Two-sided bounds on the π ionization energies of guanine

Guanine, C₅H₅N₅O, has the SMILES Nc1nc2[nH]cnc2c(=O)[nH]1, whose order numbers its heavy atoms. It is held planar, with these (y, z) in Å: N1 (0.54, 2.85), C2 (0.20, 1.53), N3 (1.15, 0.62), C4 (0.65, −0.64), N5 (1.40, −1.80), C6 (0.50, −2.85), N7 (−0.75, −2.46), C8 (−0.68, −1.08), C9 (−1.72, −0.09), O10 (−2.94, −0.20), N11 (−1.14, 1.23), H on N1 (1.52, 3.07), H on N1 (−0.14, 3.59). The other hydrogens lie on the outer bisectors, with N–H = 1.01 Å and C–H = 1.09 Å. Ĥ is the Coulomb Hamiltonian of 8 of its 14 valence π electrons (70 electrons in all are frozen) in 8 orbitals: π₄² π₅² π₆² π₇² of Hartree–Fock (RHF) in 6-31G, and the 4 virtual π combinations closest to the STO-3G space. Its rounded integrals define a finite-basis problem, not the continuum one. Energies are in eV, with totals counted from E(RHF) = −539.133 Eh. The Fock levels are π₄ −12.30 (44% on N1), π₅ −11.77 (44% on N11), π₆ −11.14 (41% on N5), π₇ −8.16 (24% on C8), π₈ 5.05 (28% on C4), π₉ 5.59 (26% on C9), π₁₀ 7.63 (31% on C6) and π₁₁ 11.05 (27% on C8). Percentages are uncertified weights of orbitals on atoms and, below, of vectors in excitations i → a of the RHF determinant (only the largest are listed).

ψ is the lowest of 1764 ¹A′ states (in Cs). Bound the vertical ionization energies I₁ ≤ I₂ ≤ …, counted within each symmetry, to ²A″ states of C₅H₅N₅O⁺ in the same orbitals, with trial spaces of up to n + 1 holes and n particles (1h, 2h1p, …) and sharp floors under higher levels. Bounds are rounded outwards. Widths are taken from the printed bounds; other table entries, intermediate steps and diagnostics use unrounded values.

As exceptions, the intervals for I + ε and comparisons between bounds come from the printed numbers. In the tables, the Ritz value θ₁ is an upper bound, and so is rounded up.

A converged Temple bound fixes ψ's energy at −1.3889. Counted from there, Ritz values θ_j are upper bounds on I_j. Let W be the Gram matrix of their residuals, with W₁₁ = σ₁². Let β_m be level m + 1, rounded down after an untimed diagonalization and proved by a Cholesky factorization, so that I_(m+1) ≥ β_m. If θ_m < β_m, the eigenvalues of the m×m matrix θ_j δ_jk − W_jk/√((β_m − θ_j)(β_m − θ_k)) are lower bounds on I₁ to I_m (Lehmann; Temple for m = 1).

²A″ has 2352 states, beginning with 92% π₇ hole, 84% π₆ hole, 82% π₅ hole and 81% π₄ hole, and β₁ = 10.67, β₂ = 11.12 and β₃ = 11.70. The bare π₇ hole has θ = 8.157 + 1.389, and 25% of its variance is from 2h1p terms; its largest part is 6.6% π₆² π₇ → π₁₀². At 4h3p, θ₁ = 8.138, θ₂ = 10.698, W₁₁ = 0.7762, W₂₂ = 1.109 and |W₁₂| = 0.03712. Temple gives I₁ ≥ 8.138 − 0.7762/(10.67 − 8.138) ≈ 7.83. For m = 2 the diagonal is 8.138 − 0.7762/2.982 = 7.88 and 10.698 − 1.109/0.422 = 8.07, and the coupling 0.03712/√(2.982×0.422) = 0.0331, so I₁ ≥ 7.87 and I₂ ≥ 8.07.
space | size | ms | θ₁ | σ₁ | I₁ ≥ (m = 1) | I₁ ≥ (m = 2) | I₁ ≥ (m = 3) | I₂ without β₁ | I₃ without β₂
1h | 4 | 14 | 9.55 | 5.40 | −16.37 | – | – | ≤ 12.54 | ≤ 13.16
2h1p | 68 | 13 | 8.99 | 4.64 | −3.79 | – | – | ≤ 11.74 | ≤ 12.31
3h2p | 412 | 22 | 8.19 | 1.49 | 7.28 | 1.12 | 1.88 | [7.42, 10.78] | [7.55, 11.25]
4h3p | 1176 | 170 | 8.14 | 0.881 | 7.83 | 7.87 | 7.91 | [8.41, 10.70] | [9.59, 11.17]
5h4p | 1940 | 710 | 8.1220 | 0.179 | 8.1093 | 8.1112 | 8.1129 | [10.620, 10.674] | [10.97, 11.13]
6h5p | 2284 | 1100 | 8.1215 | 0.0664 | 8.1197 | 8.1199 | 8.1202 | [10.6654, 10.6731] | [11.100, 11.128]
At 5h4p, m = 3 is 1.4 times as tight as Temple. At 3h2p, m = 2 is 7.8 times looser than Temple.

The best bounds, including those from β, compare with Koopmans' theorem (ε is the Fock level, as rounded) as follows, for the distinct tabulated levels enclosed to within 2 eV:
state | largest part | I | width/I | Koopmans' −ε | I + ε
1 ²A″ | 92% π₇ hole | [8.1202, 8.1215] | 0.016% | 8.16 | [−0.0398, −0.0385]
2 ²A″ | 84% π₆ hole | [10.67, 10.6731] | 0.029% | 11.14 | [−0.4700, −0.4669]
3 ²A″ | 82% π₅ hole | [11.12, 11.128] | 0.072% | 11.77 | [−0.650, −0.642]